Electron capture from He⁺ (n = 3) into F⁸⁺ (n = 10)

An electron in ℝ³ has H = −½Δ − 9/r_A − 2/r_B in atomic units, with A and B fixed R apart. In ξ = (r_A+r_B)/R and η = (r_B−r_A)/R, the level 11mσ of FHe¹⁰⁺ has axial angular momentum m = 0, one node in ξ and 9 nodes in η, and 12nσ has one more in η (the names are those of the united atom). How close do their energies E come for 25 ≤ R ≤ 40?

Bounds are rounded outwards (lower ones down, upper ones up). Percentages and the tables' bounds on the gap come from the printed numbers.

A's n = 10 parabolic state with n₁ = 1, n₂ = 8 has E ≈ −0.4050 − 2/R − 70/(3R²) − 6500/(27R³), and B's n = 3 state with n₂ = 1 has E ≈ −2/9 − 9/R + 81/R³. To order 1/R these uncertified curves meet at 7/(329/1800) = 38.3, and with all their terms at 32.8. Their combinations have 8 + 1 = 9 or 10 nodes in η.

With E = −2p²/R², 2r_Ar_B(H−E) is the sum of X = −∂(ξ²−1)∂ + p²(ξ²−1) − 11Rξ on ξ > 1 and Y = −∂(1−η²)∂ + p²(1−η²) − 7Rη on |η| < 1. Both levels use X's second eigenvalue α, with Y's tenth or eleventh β. Those never coincide, so 11mσ and 12nσ can't cross. As α + β grows with p and vanishes at a level, the level is above a trial energy exactly when α + β > 0 there. On Laguerre and Legendre series, X and Y are diagonal plus a sum of squares. Dropping the squares beyond a cut gives exact floors under α and β, and zeroing the coefficients beyond it gives ceilings.
At R = 32.8 and p = 16.38, 11mσ has α ≤ −294.7 and β ≤ 294.2, so α + β ≤ −0.5, and 12nσ has α ≥ −294.8 and β ≥ 295.2, so α + β ≥ 0.4. In Y, 268.3(1−η²) − 229.6η crests at η = −0.43 with the value 317.4, 23.3 above 11mσ's β ≈ 294.1, so the electron has to tunnel from B to A.

At 32.8, cuts at N Laguerre and L Legendre terms give:
N | L | 11mσ | 12nσ | apart by at least | time
3 | 18 | [−0.858, −0.496] | [−0.777, −0.449] | overlap | 20 ms
4 | 20 | [−0.713, −0.498] | [−0.639, −0.470] | overlap | 20 ms
4 | 23 | [−0.513, −0.498] | [−0.500, −0.492] | overlap | 20 ms
4 | 26 | [−0.5019, −0.4999] | [−0.4992, −0.4972] | 0.0007 | 20 ms
5 | 29 | [−0.50017, −0.50013] | [−0.49745, −0.49741] | 0.00268 | 20 ms
6 | 32 | [−0.50015, −0.50014] | [−0.49743, −0.49742] | 0.00271 | 20 ms

From 25 to 40 the two trade places. The last column has each one's probability (uncertified) of being on B's side of the crest in Y's potential.
R | 11mσ | 12nσ | gap ≤ | on B
25 | [−0.590, −0.589] | [−0.546, −0.545] | 0.045 | 0.84, 0.22
31.5 | [−0.5111, −0.5110] | [−0.5047, −0.5046] | 0.0065 | 0.85, 0.15
32.5 | [−0.5024, −0.5023] | [−0.4993, −0.4992] | 0.0032 | 0.58, 0.41
32.8 | [−0.500143, −0.500142] | [−0.497422, −0.497421] | 0.00273 | 0.37, 0.62
33.2 | [−0.4978, −0.4977] | [−0.4946, −0.4945] | 0.0033 | 0.14, 0.85
34 | [−0.4941, −0.4940] | [−0.4884, −0.4883] | 0.0058 | 0.02, 0.97
40 | [−0.475, −0.474] | [−0.448, −0.447] | 0.028 | <0.01, >0.99

A table says nothing between its rows, but the product RE falls as R grows, by the virial theorem. So on a stretch [x, y] the gap is at least (y × 12nσ's floor at y − x × 11mσ's ceiling at x)/y. For instance,
on [37.9, 40], (37.9×0.48 − 40×0.448)/40 ≥ 0.00680;
on [36.4, 37.9], (36.4×0.485 − 37.9×0.461)/37.9 ≥ 0.00480;
on [35.4, 36.4], (35.4×0.488 − 36.4×0.471)/36.4 ≥ 0.00359;
on [32.81, 32.92], (32.81×0.5 − 32.92×0.4967)/32.92 ≥ 0.00162;
on [32.7, 32.81], (32.7×0.5008 − 32.81×0.4974)/32.81 ≥ 0.00172;
on [32.58, 32.7], (32.58×0.5017 − 32.7×0.4981)/32.7 ≥ 0.00175;
on [25.8, 28.1], (25.8×0.577 − 28.1×0.525)/28.1 ≥ 0.00477;
on [25, 25.8], (25×0.589 − 25.8×0.54)/25.8 ≥ 0.0307.
24 stretches prove a gap of at least 0.00150, 49 stretches (1.5 s) prove 0.00250, and 102 stretches (3.3 s) prove 0.00268. So the least gap is in [0.00268, 0.00273], which fixes it to 1.9%; its top end is 1.2% of He⁺'s n = 3 binding energy.

The slopes of the two series differ by 7/R² − 46.7/R³ − 965/R⁴ = 0.00435 at R = 32.8. With that, Landau–Zener theory (no bound) gives even odds of capture in one passage at the radial speed π(0.00273)²/(2 ln 2 × 0.00435) = 0.0039.